Temple and Schur bounds for Mn₅ as a bow tie

Site 1 is Mn⁴⁺ (s = 3/2); sites 2, 3, 4, 5 are Mn³⁺ (s = 2). H = Σ J Sᵢ·Sⱼ over 6 bonds (model values, cm⁻¹):
J = 44 on 1–3
J = 40 on 1–2, 1–4, 1–5
J = 6 on 2–3, 4–5
Bound E(S), the lowest energy of total spin S, and find the ground state's spin.

Bounds are rounded outwards (lower ones down, upper ones up), and the terms of Schur's sum are rounded up. Errors and differences come from the printed numbers.

With S(…) summing spins, H is H₀ = 6 S₂·S₃ + 6 S₄·S₅ + 40 S₁·S(2,3,4,5) plus V = 4 S₁·S₃. If S(2,3), S(4,5) and S(2,3,4,5) have spins a, b and c, H₀ has Kambe's levels ε = 3 a(a+1) + 3 b(b+1) − 20 c(c+1) + 20 S(S+1) − 147. Also 4 S₁·S₃ ≥ −4×(3/2)×(2 + 1) = −18.

By Weyl, a sector's nth level is at least its nth ε − 18; ρ is this bound for n = 2. Its first Kambe state has ⟨H⟩ = η ≥ E, where each bond of V adds J × projection factors × the dot product of the groups it joins. V's squared elements w to other states follow from 6j symbols, and only nonzero ones are listed. Temple gives E ≥ η − Σw/(ρ − η) if η < ρ. The Schur complement gives E ≥ L if L < ρ and Σ w/(ε − 18 − L) ≤ η − L.

S = 13/2, 20 multiplets: (a, b, c) = (4, 4, 8) at ε = −492, (3, 4, 7) at −196, (4, 3, 7) at −196, (4, 4, 7) at −172, …
  η = −492 + 4×(1/4)×(−27/2) = −505.5, and ρ = −214.
  To (3, 4, 7) at −196: w = 4²×221/160 = 22.1
  To (4, 4, 7) at −172: w = 4²×221/320 = 11.05
  Temple: E ≥ −505.5 − 33.15/291.5 ≥ −505.6138.
  Schur: L = −505.6108 works, as 22.1/291.6108 + 11.05/315.6108 ≤ 0.075786 + 0.035012 = 0.110798 ≤ 0.1108.

S = 11/2, 34 multiplets: (a, b, c) = (3, 4, 7) at ε = −456, (4, 3, 7) at −456, (4, 4, 7) at −432, (3, 3, 6) at −200, …
  η = −456 + 4×(3/14)×(−12) = −3264/7, between −466.2858 and −466.2857. The lowest ε is degenerate, so Weyl's E ≥ −474 stands.

Diagonalization certifies −505.605867 ≤ E(13/2) ≤ −505.605866. Errors from that upper end, relative to η − E ≈ −505.5 + 505.605866 = 0.105866, with Schur and Ritz keeping the lowest Kambe states exactly:
  Weyl: ≥ −510 (4151%)
  Temple: ≥ −505.6138 (7.5%)
  1 state: ≥ −505.6108 (4.7%), ≤ −505.5 (100%)
  3 states: ≥ −505.6072 (1.3%), ≤ −505.572 (32%)
  5 states: ≥ −505.605868 (<0.01%), ≤ −505.605817 (0.046%)
Second-order perturbation theory, −505.5 − 22.1/296 − 11.05/320 ≈ −505.6092, is too low by 3.1% of η − E.

For other spins Weyl gives E(9/2) ≥ −438 from (3, 3, 6), E(7/2) ≥ −396 from (2, 3, 5), E(5/2) ≥ −354 from (2, 2, 4), and no less for the rest. So S = 13/2 is lowest, by between −474 + 505.605866 = 31.605866 and −466.2857 + 505.605867 = 39.320167 cm⁻¹.